Temple and Schur bounds for Fe₄ as a sulfide-bridged chain

Sites 1, 2 are Fe²⁺ (s = 2); sites 3, 4 are Fe³⁺ (s = 5/2). H = Σ J Sᵢ·Sⱼ over 3 bonds (model values, cm⁻¹):
J = 220 on 2–3
J = 200 on 3–4
J = 120 on 1–2
Bound E(S), the lowest energy of total spin S, and find the ground state's spin.

Bounds are rounded outwards (lower ones down, upper ones up), and the squared elements w and the terms of Schur's sum are rounded up. Errors and differences come from the printed numbers.

With S(…) summing spins, H is H₀ = 200 S(2,4)·S₃ plus V = 120 S₁·S₂ + 20 S₂·S₃. If S(2,4) and S(2,3,4) have spins a and b, H₀ has Kambe's levels ε = −100 a(a+1) + 100 b(b+1) − 875. Piece by piece,
  20 S₂·S(1,3) ≥ −20×2×(9/2 + 1) = −220
  100 S₁·S₂ ≥ −100×2×(2 + 1) = −600
Pairs in several pieces get their full J: 100 + 20 = 120 on 1–2. So V ≥ −220 − 600 = −820.

By Weyl, a sector's nth level is at least its nth ε − 820; ρ is this bound for n = 2. Its first Kambe state has ⟨H⟩ = η ≥ E, where each bond of V adds J × projection factors × the dot product of the groups it joins. V's squared elements w to other states follow from 6j symbols, and only nonzero ones are listed. Temple gives E ≥ η − Σw/(ρ − η) if η < ρ. The Schur complement gives E ≥ L if L < ρ and Σ w/(ε − 820 − L) ≤ η − L.

S = 0, 5 multiplets: (a, b) = (9/2, 2) at ε = −2750, (7/2, 2) at −1850, (5/2, 2) at −1150, (3/2, 2) at −650, …
  η = −2750 + 120×(22/27)×(−6) + 20×(4/9)×(−55/4) = −31130/9, between −3458.89 and −3458.88, and ρ = −2670.
  To (7/2, 2) at −1850: w = (120 − 20)²×125/81 < 15433
  Temple: E ≥ −3458.89 − 15433/788.88 ≥ −3478.5.
  Schur: L = −3478 works, as 15433/808 ≤ 19.11 ≤ 19.11.

S = 1, 13 multiplets: (a, b) = (9/2, 2) at ε = −2750, (7/2, 1) at −2250, (9/2, 3) at −2150, (7/2, 2) at −1850, …
  η = −2750 + 120×(22/27)×(−5) + 20×(4/9)×(−55/4) = −30250/9, between −3361.12 and −3361.11, and ρ = −3070.
  To (7/2, 1) at −2250: w = 120²×5/4 = 18000
  To (9/2, 3) at −2150: w = 120²×440/729 < 8692
  To (7/2, 2) at −1850: w = (5×120 − 6×20)²×125/2916 < 9877
  To (7/2, 3) at −1250: w = 120²×10/729 < 197.6
  Temple: E ≥ −3361.12 − 36766.6/291.11 ≥ −3487.5.
  Schur: L = −3441.1 works, as 18000/371.1 + 8692/471.1 + 9877/771.1 + 197.6/1371.1 ≤ 48.51 + 18.46 + 12.81 + 0.15 = 79.93 ≤ 79.98.

S = 2, 18 multiplets: (a, b) = (9/2, 2) at ε = −2750, (7/2, 1) at −2250, (9/2, 3) at −2150, (7/2, 2) at −1850, …
  η = −2750 + 120×(22/27)×(−3) + 20×(4/9)×(−55/4) = −28490/9, between −3165.56 and −3165.55, and ρ = −3070.
  To (7/2, 1) at −2250: w = 120²×35/12 = 42000
  To (9/2, 3) at −2150: w = 120²×880/567 < 22350
  To (7/2, 2) at −1850: w = (120 − 2×20)²×125/324 < 2470
  To (7/2, 3) at −1250: w = 120²×20/567 < 508
  Temple: E ≥ −3165.56 − 67328/95.55 ≥ −3870.2, worse than Weyl's −3570.
  Schur: L = −3367.2 works, as 42000/297.2 + 22350/397.2 + 2470/697.2 + 508/1297.2 ≤ 141.32 + 56.27 + 3.55 + 0.4 = 201.54 ≤ 201.64.

S = 3, 20 multiplets: (a, b) = (9/2, 2) at ε = −2750, (7/2, 1) at −2250, (9/2, 3) at −2150, (7/2, 2) at −1850, …
  η = −2750 + 0 + 20×(4/9)×(−55/4) = −25850/9, between −2872.23 and −2872.22, and ρ = −3070.
  To (7/2, 1) at −2250: w = 120²×10/3 = 48000
  To (9/2, 3) at −2150: w = 120²×440/189 < 33524
  To (7/2, 2) at −1850: w = 20²×125/81 < 617.3
  To (7/2, 3) at −1250: w = 120²×10/189 < 762
  Temple fails, as η ≥ ρ.
  Schur: L = −3253.6 works, as 48000/183.6 + 33524/283.6 + 617.3/583.6 + 762/1183.6 ≤ 261.44 + 118.21 + 1.06 + 0.65 = 381.36 ≤ 381.37.

Diagonalization certifies −3471.7470 ≤ E(0) ≤ −3471.7469. Errors from that upper end, relative to η − E ≈ −3458.88 + 3471.7469 = 12.8669, with Schur and Ritz keeping the lowest Kambe states exactly:
  Weyl: ≥ −3570 (764%)
  Temple: ≥ −3478.5 (52%)
  1 state: ≥ −3478 (49%), ≤ −3458.88 (100%)
  2 states: ≥ −3471.86 (0.88%), ≤ −3471.50 (1.9%)
  3 states: ≥ −3471.7484 (0.012%), ≤ −3471.7434 (0.027%)
Second-order perturbation theory, −3458.88 − 15433/900 ≈ −3476.0, is too low by 33% of η − E.

For other spins Weyl gives E(4) ≥ −3570 from (9/2, 2), E(5) ≥ −2970 from (9/2, 3), E(6) ≥ −2170 from (9/2, 4), and no less for the rest. Schur improves that to E(4) ≥ −3031.3. So S = 0 is lowest, by between −3441.1 + 3471.7469 = 30.6469 and −3361.11 + 3471.747 = 110.637 cm⁻¹.